Contact forces on a line: energy bounds for AAB, ABB and AABB with masses 1 : 2

Particles on a continuous line, at zero total momentum, have H = Σpᵢ²/2mᵢ − Σgᵢⱼ δ(xᵢ − xⱼ), with ħ = 1, masses m_A = 1 and m_B = 2, and couplings g_AA = −1, g_AB = 4 and g_BB = 3. Like particles are bosons. Bound the bottom E of the spectrum of AAB, ABB and AABB, and test its stability.

Bounds given as decimals are rounded outwards (lower ones down, upper ones up), and decimal values of ε down. Percentages come from the printed numbers.

Pairs. If the kinetic energy is shared out as Σaᵢⱼpᵢⱼ², with pᵢⱼ conjugate to xᵢ − xⱼ, each attractive pair contributes at least −g²/4a. With μ the reduced mass, the naive a = 1/[2μ(N − 1)], for N particles, drops the pairs' overall motion, and Hall and Post's a = (mᵢ + mⱼ)/(2μΣm) does not. Their optimized version also mixes spectators' momenta into each pᵢⱼ (particles are numbered alphabetically). Percentages are gaps to the best upper bound, relative to its size.
For AAB, the attractive pairs AB get a = 3/8 and E ≥ 2 × (−32/3) = −64/3 (126%), or a = 9/16 and E ≥ 2 × (−64/9) = −128/9 (50%). With p₁₃ = (p₁ − p₃)/2 − (21/64)p₂, the shares can be a = 0.72817, rounded down, and E ≥ −10.987 (16%).
For ABB, the attractive pairs AB and BB get a = (3/8, 1/4) and E ≥ 2 × (−32/3) − 9 = −91/3 (49%), or a = (9/20, 2/5) and E ≥ 2 × (−80/9) − 45/8 = −1685/72 (15%). With p₁₂ = (p₁ − p₂)/2 − (1/10)p₃ and p₂₃ = (p₂ − p₃)/2, the shares can be a = (0.48828, 0.34375), rounded down, and E ≥ −22.93 (13%).
For AABB, the attractive pairs AB and BB get a = (1/4, 1/6) and E ≥ 4 × (−16) − 27/2 = −155/2 (121%), or a = (3/8, 1/3) and E ≥ 4 × (−32/3) − 27/4 = −593/12 (41%). With p₁₃ = (p₁ − p₃)/2 − (9/37)p₂ − (57/370)p₄ and p₃₄ = (p₃ − p₄)/2, the shares can be a = (0.45203, 0.28360), rounded down, and E ≥ −43.33 (23%).

Orderings. Cut space into the orderings of the particles, and split each contact's g into shares y and y′ for the two orderings that meet there. In one ordering, give the particles numbers u that step up by y from left to right. Completing the squares |∂ᵢΨ + 2mᵢuᵢΨ|², with Σmu shifted to 0, absorbs those shares and leaves the energy ε = −2[Σmu² − (Σmu)²/Σm], so E ≥ min ε. One choice is y = g/2. Another is Barta's, 2mᵢuᵢ = −∂ᵢ ln ψ for ψ = exp(−Σκᵢⱼ|xᵢ − xⱼ|) with κ = μg, and then ε is ψ's local energy. Mirror images are counted together.
For AAB, κ = −1/2 (AA) and 8/3 (AB).
ordering | ε for y = g/2 | 2mu from ψ | its ε
AAB | −51/8 | −13/6, −19/6, 16/3 | −521/36
ABA | −16 | −13/6, 0, 13/6 | −169/36
Halving is limited by ABA, where u = (0, 2, 4) and E ≥ −2[24 − 8²/4] = −16 (69%). Barta's choice is limited by AAB, and gives E ≥ −521/36 (53%).
For ABB, κ = 8/3 (AB) and 3 (BB).
ordering | ε for y = g/2 | 2mu from ψ | its ε
ABB | −83/5 | −16/3, −1/3, 17/3 | −401/18
BAB | −32 | −17/3, 0, 17/3 | −289/18
Halving is limited by BAB, where u = (0, 2, 4) and E ≥ −2[36 − 10²/5] = −32 (57%). Barta's choice is limited by ABB, and gives E ≥ −401/18 (9.5%).
For AABB, κ = −1/2 (AA), 8/3 (AB) and 3 (BB).
ordering | ε for y = g/2 | 2mu from ψ | its ε
AABB | −257/12 | −29/6, −35/6, 7/3, 25/3 | −569/12
ABAB | −176/3 | −29/6, −3, −1/2, 25/3 | −377/12
ABBA | −139/4 | −29/6, −3, 3, 29/6 | −1003/36
BAAB | −99/4 | −25/3, 1/2, −1/2, 25/3 | −1259/36
Halving is limited by ABAB, where u = (0, 2, 4, 6) and E ≥ −2[96 − 20²/6] = −176/3 (67%). Barta's choice is limited by AABB, and gives E ≥ −569/12 (35%).

Best shares. Maximizing min ε, with y + y′ ≥ g at each contact, is a convex problem, whose solution is rounded here. The last column compares its multipliers with the orderings' probabilities in the best one-term trial state, each rounded so that they add up to 1. For AAB:
ordering | y | ε | probability
AAB | −0.5, 2.43 | −9.755 | 0.589 / 0.505
ABA | 1.57, 1.57 | −9.860 | 0.411 / 0.495
So E ≥ −9.860, and with six decimals in y, E ≥ −9.798 (3.6%, 0.05 s).
For ABB:
ordering | y | ε | probability
ABB | 2.403, 1.5 | −20.41 | 0.717 / 0.695
BAB | 1.597, 1.597 | −20.41 | 0.283 / 0.305
So E ≥ −20.41, and with six decimals in y, E ≥ −20.406 (0.29%, <0.01 s).
For AABB:
ordering | y | ε | probability
AABB | −0.5, 2.89, 1.5 | −35.40 | 0.322 / 0.280
ABAB | 1.654, 1.11, 1.971 | −35.39 | 0.326 / 0.338
ABBA | 2.029, 1.5, 2.029 | −35.40 | 0.251 / 0.280
BAAB | 2.346, −0.5, 2.346 | −35.40 | 0.101 / 0.102
So E ≥ −35.40 (0.74%, 0.02 s).

Upper bounds. The state exp(−Σ c × gap between neighbours) is continuous if each rate c depends only on the two groups that the gap separates, and an ordering then has weight Π1/c, as does its mirror image.
For AAB, ψ has c = 13/6 (A|AB) and 16/3 (B|AA), and the weighted mean of its ε gives E ≤ −9.077. Rates (2.5, 4.9) give −9.377, and a sum of six such terms gives −9.453 (0.1 s).
For ABB, ψ has c = 16/3 (A|BB) and 17/3 (B|AB), and the weighted mean of its ε gives E ≤ −20.28. Rates (5.1, 5.8) give −20.329, and a sum of six such terms gives −20.346 (0.2 s).
For AABB, ψ has c = 29/6 (A|ABB), 25/3 (B|AAB), 32/3 (AA|BB) and 47/6 (AB|AB), and the weighted mean of its ε gives E ≤ −34.78. Rates (5, 8.3, 10, 8.3) give −35.03, and a sum of six such terms gives −35.14 (4.0 s).

Result. The same method bounds the fragments, whose energies are the break-up thresholds. For AAB, −9.798 ≤ E ≤ −9.453. The thresholds obey E(AB) ≥ −16/3 and E(AA) ≥ 0, so AAB is stable by at least 4.1. For ABB, −20.406 ≤ E ≤ −20.346. The thresholds obey E(AB) ≥ −16/3 and E(BB) ≥ −9/2, so ABB is stable by at least 15. For AABB, −35.40 ≤ E ≤ −35.14. The thresholds obey E(ABB) ≥ −20.41, E(AB) + E(AB) ≥ −10.67, E(AAB) ≥ −9.80 and E(BB) + E(AA) ≥ −4.50, so AABB is stable by at least 14.